Ground-state bootstrap of a circuit of six Josephson junctions on three islands

Superconducting islands 1, 2 and 3 and the ground, 0, are joined by the junctions 1–0, 1–2 (flux phase π), 1–3 (two pairs at a time, flux phase π), 2–0, 2–3 and 3–0 (area 2). A junction of the default area, 1, has capacitance C and Josephson energy 3, in units of e²/2C. H = 4nᵀc⁻¹n + V, where c is the capacitance matrix in units of C, nⱼ = −i ∂/∂φⱼ counts Cooper pairs, with no cut-off, and
  V = −3 cos φ₁ − 3 cos φ₂ − 6 cos φ₃ + 3 cos(φ₁ − φ₂) − 3 cos(φ₂ − φ₃) + 3 cos(2φ₁ − 2φ₃).
Bound the ground energy E₀ on both sides.

Bounds are rounded outwards (lower ones down, upper ones up). Gaps and growth factors come from the printed numbers.

Here c = [3, −1, −1; −1, 3, −1; −1, −1, 4], so the charging energy is (11n₁² + 10n₁n₂ + 8n₁n₃ + 11n₂² + 8n₂n₃ + 8n₃²)/6. The ground state is invariant under (φ₁, φ₂, φ₃) → (−φ₁, −φ₂, −φ₃). For an angle θ, write i[H, θ] = 2κm with [θ, m] = i, and V′ = i[m, V]. The stationarity of m sin tθ is the recursion 2κt⟨m cos tθ m⟩ = ⟨V′ sin tθ⟩ − ½κt³⟨cos tθ⟩. For instance, at t = 1:
  θ = 2φ₁ − 2φ₃: κ = 22/3, m = (7n₁ + n₂ − 4n₃)/22, V′ = (21 sin φ₁ + 3 sin φ₂ − 24 sin φ₃ − 18 sin(φ₁ − φ₂) + 15 sin(φ₂ − φ₃) − 66 sin(2φ₁ − 2φ₃))/22
    ⟨m cos θ m⟩ = (−198 + 72⟨cos(2φ₁ − φ₃)⟩ + 63⟨cos(φ₁ − 2φ₃)⟩ − 484⟨cos(2φ₁ − 2φ₃)⟩ + 45⟨cos(2φ₁ − φ₂ − φ₃)⟩ − 54⟨cos(φ₁ + φ₂ − 2φ₃)⟩ − 63⟨cos(3φ₁ − 2φ₃)⟩ − 9⟨cos(2φ₁ + φ₂ − 2φ₃)⟩ − 72⟨cos(2φ₁ − 3φ₃)⟩ + 9⟨cos(2φ₁ − φ₂ − 2φ₃)⟩ + 54⟨cos(3φ₁ − φ₂ − 2φ₃)⟩ − 45⟨cos(2φ₁ + φ₂ − 3φ₃)⟩ + 198⟨cos(4φ₁ − 4φ₃)⟩)/1936
  θ = φ₁: κ = 11/6, m = (11n₁ + 5n₂ + 4n₃)/11, V′ = (33 sin φ₁ + 15 sin φ₂ + 24 sin φ₃ − 18 sin(φ₁ − φ₂) + 3 sin(φ₂ − φ₃) − 42 sin(2φ₁ − 2φ₃))/11
    ⟨m cos θ m⟩ = (198 − 121⟨cos φ₁⟩ − 108⟨cos φ₂⟩ − 198⟨cos 2φ₁⟩ − 90⟨cos(φ₁ + φ₂)⟩ − 144⟨cos(φ₁ + φ₃)⟩ + 144⟨cos(φ₁ − φ₃)⟩ + 90⟨cos(φ₁ − φ₂)⟩ + 108⟨cos(2φ₁ − φ₂)⟩ − 18⟨cos(φ₁ + φ₂ − φ₃)⟩ − 252⟨cos(φ₁ − 2φ₃)⟩ + 18⟨cos(φ₁ − φ₂ + φ₃)⟩ + 252⟨cos(3φ₁ − 2φ₃)⟩)/484

For a real periodic F, H is the local energy ε = (H exp F)/exp F plus a positive form in the operators ∂ⱼ − ∂ⱼF. Take
  F = 0.54 cos φ₁ + 0.68 cos φ₂ + 1.16 cos φ₃ − 0.56 cos(φ₁ − φ₂) + 0.56 cos(φ₂ − φ₃) − 0.26 cos(2φ₁ − 2φ₃)
  ∂₁F = −0.54 sin φ₁ + 0.56 sin(φ₁ − φ₂) + 0.52 sin(2φ₁ − 2φ₃)
  ∂₂F = −0.68 sin φ₂ − 0.56 sin(φ₁ − φ₂) − 0.56 sin(φ₂ − φ₃)
  ∂₃F = −1.16 sin φ₃ + 0.56 sin(φ₂ − φ₃) − 0.52 sin(2φ₁ − 2φ₃)
  ε = (−73115 − 48876 cos φ₁ − 56520 cos φ₂ − 146928 cos φ₃ + 8019 cos 2φ₁ + 9180 cos(φ₁ + φ₂) + 12528 cos(φ₁ + φ₃) − 3120 cos(φ₁ − φ₃) + 47220 cos(φ₁ − φ₂) + 12716 cos 2φ₂ + 15776 cos(φ₂ + φ₃) − 74976 cos(φ₂ − φ₃) + 26912 cos 2φ₃ + 12064 cos(2φ₁ − φ₃) − 9072 cos(2φ₁ − φ₂) + 1512 cos(φ₁ + φ₂ − φ₃) + 9828 cos(φ₁ − 2φ₃) − 1512 cos(φ₁ − φ₂ + φ₃) − 11424 cos(φ₁ − 2φ₂) + 13328 cos(2φ₂ − φ₃) + 12992 cos(φ₂ − 2φ₃) + 32800 cos(2φ₁ − 2φ₃) + 7280 cos(2φ₁ − φ₂ − φ₃) + 9408 cos(2φ₁ − 2φ₂) − 8736 cos(φ₁ + φ₂ − 2φ₃) − 9408 cos(φ₁ − 2φ₂ + φ₃) + 8624 cos(2φ₂ − 2φ₃) − 9828 cos(3φ₁ − 2φ₃) − 1768 cos(2φ₁ + φ₂ − 2φ₃) − 12064 cos(2φ₁ − 3φ₃) + 1768 cos(2φ₁ − φ₂ − 2φ₃) + 8736 cos(3φ₁ − φ₂ − 2φ₃) − 7280 cos(2φ₁ + φ₂ − 3φ₃) + 7436 cos(4φ₁ − 4φ₃))/30000
A sum of squares proves ε ≥ −10.3, so E₀ ≥ −10.3.

At level L, an operator O combines products of up to L of V's exponentials, and of up to L − 1 with one nⱼ. Every state has ⟨O†O⟩ ≥ 0, and the ground state is stationary and has ⟨O†[H, O]⟩ ≥ 0 too. The least and greatest ⟨H⟩ that they allow bound E₀, by exactly checked semidefinite duals. The gap is from the lower bound to the best trial energy, relative to the zero-point energy, E₀ − min V ≈ 6.82.

L | operators | lower, from ⟨O†O⟩ alone | lower | upper | gap | seconds
1 | 16 | −10.08 | −9.74 | none | 0.099 | 0.1
2 | 108 | −9.136 | −9.079 | −7.27 | 0.0025 | 66

Trial states give E₀ ≤ −7.85 (a product state) and E₀ ≤ −9.062 (all |nⱼ| ≤ 9). With constraints left out at level 2:

restriction | lower | distance from the best trial energy grows by
no exponential multiplies an nⱼ | −9.19 | ×7.5
no new operator uses φ₁ − φ₂ | −9.094 | ×1.9
no new operator uses φ₂ − φ₃ | −9.094 | ×1.9

The constraints bound other means too. The last two columns are uncertified.

mean of | certified at level 2, with ⟨H⟩ ≤ the trial energy | an optimum of ⟨O†O⟩ ≥ 0 at level 1 | product state
cos φ₁ | [0.117, 0.213] | 0.37 | 0.24
cos(φ₁ − φ₂) | [−0.283, −0.188] | −0.20 | −0.053

The harmonic approximation min V + ½Σω, with min V ≈ −15.886 and ω ≈ 3.94, 4.25, 7.22, gives −8.181, which is provably too high.